The hyperfine ground state of a vacancy with 12 nuclei

A spin 1/2, S₁, has H = Σ A S₁·I (model values, MHz) with 3 × ¹¹B (I = 3/2, A = 12), 3 × ¹¹B (I = 3/2, A = 10), 3 × ¹¹B (I = 3/2, A = 6) and 3 × ¹¹B (I = 3/2, A = −4). Bound the lowest energy E₀.

Bounds are rounded outwards (lower ones down, upper ones up), term by term in the sums for δ. Errors come from the printed bounds.

E₀ is at least the sum of the minima of H's parts, and for spins a ≤ b a dot product lies between −a(b+1) and ab. Nucleus by nucleus, E₀ ≥ −3×12×(1/2)×(3/2 + 1) − 3×10×(1/2)×(3/2 + 1) − 3×6×(1/2)×(3/2 + 1) − 3×4×(1/2)×(3/2) = −114.

Call the groups' total spins S₂ to S₅. A star of bonds has no sign problem, so by Perron–Frobenius the ground state has each at its largest size, K = 3×3/2 = 9/2 for S₂, 3×3/2 = 9/2 for S₃, 3×3/2 = 9/2 for S₄ and 3×3/2 = 9/2 for S₅. Lieb–Mattis gives its total spin, S = |9/2 + 9/2 + 9/2 − 9/2 − 1/2| = 17/2. The collinear state gives E₀ ≤ −(1/2)×(12×9/2 + 10×9/2 + 6×9/2 + 4×9/2) = −72, and group by group E₀ ≥ −12×(1/2)×(9/2 + 1) − 10×(1/2)×(9/2 + 1) − 6×(1/2)×(9/2 + 1) − 4×(1/2)×(9/2) = −86.

Slice the couplings into nested layers, each with one coupling to a sum of spins S(…):
  2 S₁·S₂ ≥ −2×(1/2)×(9/2 + 1) = −5.5
  4 S₁·S(2,3) ≥ −4×(1/2)×(9 + 1) = −20
  6 S₁·S(2,3,4) ≥ −6×(1/2)×(27/2 + 1) = −43.5
  −4 S₁·S₅ ≥ −4×(1/2)×(9/2) = −9
So E₀ ≥ −78.

The negative couplings give at least −9, and the positive ones can be treated better. For spin 1/2 and A > 0 the ground state has every group up and the central spin down, mixed with single flip-flops. Its energy is −ΣAK/2 − δ, where the secular equation reads δ = Σ A²K/(2ΣAK + 2δ − A). Here 2ΣAK = 252 and A²K = 12²×9/2 = 648, 10²×9/2 = 450, 6²×9/2 = 162. The right side falls with δ, so upper and lower bounds alternate, starting from half the largest A:
  δ ≤ 6 gives δ ≥ 648/252 + 450/254 + 162/258 ≥ 2.571 + 1.771 + 0.627 = 4.969
  δ ≥ 4.969 gives δ ≤ 648/249.938 + 450/251.938 + 162/255.938 ≤ 2.593 + 1.787 + 0.633 = 5.013
So E₀ ≥ −9 − (252/4 + 5.013) = −77.013.

From above, couple spins of sizes a and b to c (a ⊗ b → c), step by step. In a coupled state Sᵢ acts as gᵢS(X) (projection theorem), with g = 1 at first. Joining X to Y adds the energy G times the product S(X)·S(Y), where G = Σ A gᵢgⱼ over the bonds between them:
  Align S(1,5) to 5: g = 1/10 for spin 1/2 and 9/10 for spin 9/2, inner bonds −4×2.25 = −9.
  Align S(2,3,4) to 27/2: g = 1/3.
  S(1,5) with S(2,3,4), 5 ⊗ 27/2 → 17/2: product (80.75 − 30 − 195.75)/2 = −72.5, G = 12×(1/10)×(1/3) + 10×(1/10)×(1/3) + 6×(1/10)×(1/3) = 14/15, energy −203/3.
So E₀ ≤ −9 − 203/3 = −230/3, with S = 17/2.

Diagonalizing 502 states certifies −76.977 ≤ E₀ ≤ −76.976 MHz. Measured from the upper end, and relative to the 4.976 that it gains below the collinear state, the errors are 744% for nuclei, 181% for groups, 21% for layers, 0.74% for δ and 6.2% for the coupled state. At total Sᶻ = 17/2, ⟨Sᶻ⟩ ≈ −0.445 for S₁, 4.296 for S₂, 4.313 for S₃, 4.359 for S₄ and −4.023 for S₅.